How much do the electrons of Pd¹³⁺ repel?

Pd¹³⁺ (arsenic-like palladium) has 33 electrons and a fixed nucleus, with H = Σᵢ(−½∇ᵢ² − 46/rᵢ) + W (continuum, nonrelativistic, atomic units), where W sums 1/rᵢⱼ over 528 pairs. Bound ⟨W⟩ and ⟨Σ1/rᵢ⟩ in an exact ground state, of energy E.

Bounds are rounded outwards (lower ones down, upper ones up). The gap and percentages come from the printed numbers.

The Hartree–Fock determinant [Ar] 3d¹⁰ 4s² 4p³ ⁴S° gives E ≤ −4880. So for any number t, a lower bound L on H + tW gives, in the ground state, t⟨W⟩ ≥ L − E ≥ L + 4880. Smearing the 33 electrons to Gaussians of width s lowers their repulsion, and their difference from a screening charge (charges q shaped like exp(−r²/a²)) has a positive Coulomb energy. Dropping that square gives Onsager's inequality W ≥ Σᵢu(rᵢ) − D, with u(r) = maxₛ[Σq erf(r/√(a² + s²))/r − 1/(√(2π)s)] and D = ΣΣqq′/√(π(a² + a′²)). That leaves independent electrons, whose lowest levels we add up. At t = 0, (q, a) = (1.8, 0.033), (6.1, 0.097), (16.8, 0.28), (8.2, 0.68) gives D ≤ 1583.99 (the unrounded sum of self-energies near 39.2, 153, 402, 39.4 and cross terms near 121, 121, 24.5, 390, 82.2, 211). At a few radii, with one term for each Gaussian and the smeared electron's self-energy last, adding the terms as rounded:

r | best s | u(r) | screened charge 46 − ru
0.02 | 0.023 | 47 + 68 + 67 + 14 − 17 = 179 | 42.4
0.05 | 0.032 | 31.5 + 62.4 + 66.6 + 13.6 − 12.5 = 161.6 | 37.9
0.1 | 0.048 | 17.7 + 49.3 + 64.1 + 13.5 − 8.3 = 136.3 | 32.4
0.2 | 0.079 | 9.0 + 29.8 + 56.2 + 13.1 − 5.0 = 103.1 | 25.4
0.5 | 0.18 | 3.60 + 12.19 + 32.47 + 11.24 − 2.22 = 57.28 | 17.4
1 | 0.40 | 1.80 + 6.10 + 16.74 + 7.60 − 1.00 = 31.24 | 14.8
2 | 0.88 | 0.90 + 3.05 + 8.38 + 4.05 − 0.45 = 15.93 | 14.1

Lower bounds on the filled levels of −½∇² − 46/r + u are 1s² −886.93, 2s² −139.45, 2p⁶ −131.36, 3s² −35.10, 3p⁶ −31.71, 3d¹⁰ −25.30, 4s² −13.29, 4p³ −12.06, so E ≥ −3417.14 − 1583.99 ≥ −5002. That gap, 122 or 2.5% of the upper bound's size, gets divided by t, so t can't be small, while a large t distorts the atom.

The ground state's kinetic energy is |E| (virial theorem), so rescaling it gives the sharper 2|E| − t⟨W⟩ ≤ 2√(|E||L|). As |E| − √(|E||L|) grows with |E| here, 4880 may stand for |E|. The table shows both versions.

t | L | ⟨W⟩, plain | ⟨W⟩, rescaled
−1 | −6679 | ≤ 1799 | ≤ 1659
−0.95 | −6584 | ≤ 1794 | ≤ 1660
−0.7 | −6123 | ≤ 1776 | ≤ 1676
−0.5 | −5777 | ≤ 1794 | ≤ 1719
−0.3 | −5451 | ≤ 1904 | ≤ 1851
−0.15 | −5220 | ≤ 2267 | ≤ 2229
0.1 | −4863 | ≥ 170 | ≥ 170
0.2 | −4729 | ≥ 755 | ≥ 760
0.3 | −4602 | ≥ 926 | ≥ 940
0.5 | −4368 | ≥ 1024 | ≥ 1052
0.7 | −4171 | ≥ 1012 | ≥ 1052
1 | −3945 | ≥ 935 | ≥ 984

At t = −1, the repulsion is gone, and L = −46²(2/2 + 8/8 + 18/18 + 5/32). Hence ⟨W⟩ ≤ 2(4880 − √(4880 × 6679))/(−1) ≤ 1659.

At t = 0.5, with u and D multiplied by 1.5, (q, a) = (1.9, 0.035), (7, 0.11), (16.9, 0.38), (5.7, 1.3) gives 1.5D ≤ 1822.84 (the unrounded sum of self-energies near 61.7, 267, 450, 15.0 and cross terms near 195, 142, 14.1, 506, 51.8, 120) and, per electron, the lower bounds 1s² −835.58, 2s² −104.11, 2p⁶ −93.61, 3s² −12.59, 3p⁶ −8.95, 3d¹⁰ −2.37, 4s² −0.61, 4p³ −0.06, so H + tW ≥ −2545.02 − 1822.84 ≥ −4368. Hence ⟨W⟩ ≥ 2(4880 − √(4880 × 4368))/0.5 ≥ 1052.

So 1052 ≤ ⟨W⟩ ≤ 1659, around the determinant's 1501. The width is 40% of that value and 5.0 times the energy gap, and rescaling removed 19% of the plain interval. The virial theorem also gives 46⟨Σ1/rᵢ⟩ = ⟨W⟩ + 2|E|, so ⟨Σ1/rᵢ⟩ is between (1052 + 9760)/46 ≥ 235 and (1659 + 10004)/46 ≤ 254. The determinant has 2 × 45.5 + 2 × 10.4 + 6 × 10.3 + 2 × 3.7 + 6 × 3.6 + 10 × 3.4 + 2 × 1.6 + 3 × 1.5 ≈ 244, subshell by subshell. The ratio of repulsion to nuclear attraction, ⟨W⟩/(⟨W⟩ + 2|E|), lies between 0.095 and 0.146.